The form factor and mean inverse square radius of a valence electron in Hellmann's pseudopotential, for l = 0

One particle moves in the 3D continuum with H = −½∇² + V, where V = −1/r + exp(−r)/(2r). Its lowest state with angular momentum l = 0 is ψ, with energy E₀. Enclose the form factor F = ⟨sin(qr)/(qr)⟩ at q = 1 and the mean inverse square radius ⟨1/r²⟩, using trial functions that are exp(−κr) times a polynomial of n terms. Bounds are rounded outwards. Widths are taken from the printed bounds; other table entries, intermediate steps and diagnostics use unrounded values.

The bound τ is rounded up, except where it multiplies another number. The table's energies E and the margin after “within” are rounded up too.

The core term is positive, so V ≥ −1/r, and the second l = 0 level is at least that Coulomb problem's, β = −1/8.

Take the radial trial function φ = g = exp(−3r/5). Averages over the density g²r² are [rᵏ exp(−μr)] = (108/125)(k + 2)!/(6/5 + μ)^(k + 3). Hφ = hg, with h = −2/(5r) − 9/50 + exp(−r)/(2r). So E = [h] = −6/25 − 9/50 + 54/605 = −2001/6050 ≈ −0.33074, and [h²] = 72/625 + 54/625 + 81/2500 − 216/1375 − 486/15125 + 27/400 = 27171/242000 ≈ 0.112277, which before rounding leaves the variance σ² ≈ 0.0028854. By Temple and Eckart, φ's angle to ψ has tan θ ≤ τ = σ/(β − E) = 0.053716/0.20574 ≈ 0.2611.

Expanding ⟨ψ|A|φ⟩ about either state shows that their means differ by at most τ(Δ + Δ_ψ), where Δ and Δ_ψ are the standard deviations of A in φ and ψ. For A = sin(r)/(r), φ has ⟨A⟩ = 1296/3721 ≈ 0.3483 and ⟨A²⟩ = 9/34, so Δ = 0.3787. The gap limits ψ's spread: Aψ's excited part has the energy ½⟨A′²⟩, so Δ_ψ² ≤ ⟨A′²⟩/(2(β − E)) ≤ 0.7795², as |A′| ≤ 1/2. So ⟨A⟩ ≤ 0.3483 + 0.2611×(0.3787 + 0.7795) ≈ 0.651, and likewise ⟨A⟩ ≥ 0.0459.

For A = 1/r², whose variance diverges, Hardy's inequality for l = 0 gives A ≤ 8T. For l = 0, the kinetic energy T obeys T/2 − 1/r ≥ −1, so T ≤ 2(H + 1). The error δ = φ − ψ cos θ has ‖δ‖² ≤ τ²/(1 + τ²) = 0.06383 and, by Temple, ⟨δ|H − E₀|δ⟩ = E − E₀ ≤ σ²/(β − E) = 0.01403. So ⟨δ|T|δ⟩ ≤ 2(0.0140 + 0.0638×0.6693) ≈ 0.114. In φ, ⟨A⟩ = 18/25 = 0.72, and since √⟨A⟩ is a norm, cos θ √⟨A⟩ in ψ is within 0.953 of 0.8485. That gives [0.00, 3.47].

Each row takes the round κ with the least τ, in a range set by a numerical estimate of ⟨r⟩, with round coefficients up to n = 2 and Ritz vectors beyond, all evaluated in exact rationals. The times leave out the search:
n | κ | ms | E | σ | τ | F in φ | in ψ | ⟨1/r²⟩ in φ | in ψ
1 | 3/5 | 0.4 | −0.330743 | 0.0537 | 0.262 | 0.3483 | [0.045, 0.651] | 0.7200 | [0.00, 3.47]
2 | 1 | 0.6 | −0.336182 | 0.0223 | 0.106 | 0.4844 | [0.366, 0.603] | 1.000 | [0.36, 1.97]
3 | 1 | 2 | −0.337376 | 0.0120 | 0.0566 | 0.4455 | [0.381, 0.510] | 0.9016 | [0.54, 1.36]
4 | 1 | 3 | −0.337407 | 0.00281 | 0.0133 | 0.4449 | [0.429, 0.460] | 0.8980 | [0.806, 0.995]
6 | 3/4 | 5 | −0.337407 | 0.000409 | 0.00193 | 0.4449 | [0.4427, 0.4472] | 0.8983 | [0.884, 0.913]
8 | 6/5 | 9 | −0.337407 | 8.34×10⁻⁵ | 0.000393 | 0.44494 | [0.44449, 0.44539] | 0.8983 | [0.8955, 0.9012]
12 | 5/4 | 17 | −0.337407 | 1.94×10⁻⁷ | 9.14×10⁻⁷ | 0.4449393 | [0.4449382, 0.4449404] | 0.898351 | [0.898344, 0.898358]

The last intervals are 0.00049% and 0.0016% of their middles wide. Finite differences (uncertified) give F = 0.4449 and ⟨1/r²⟩ = 0.8984, and the rest of the spectrum from −0.104, so β keeps 91% of the gap. The worked φ's true tan θ is 0.16, against 0.27. For F, the true Δ_ψ is 0.360, against the last row's bound of 0.768.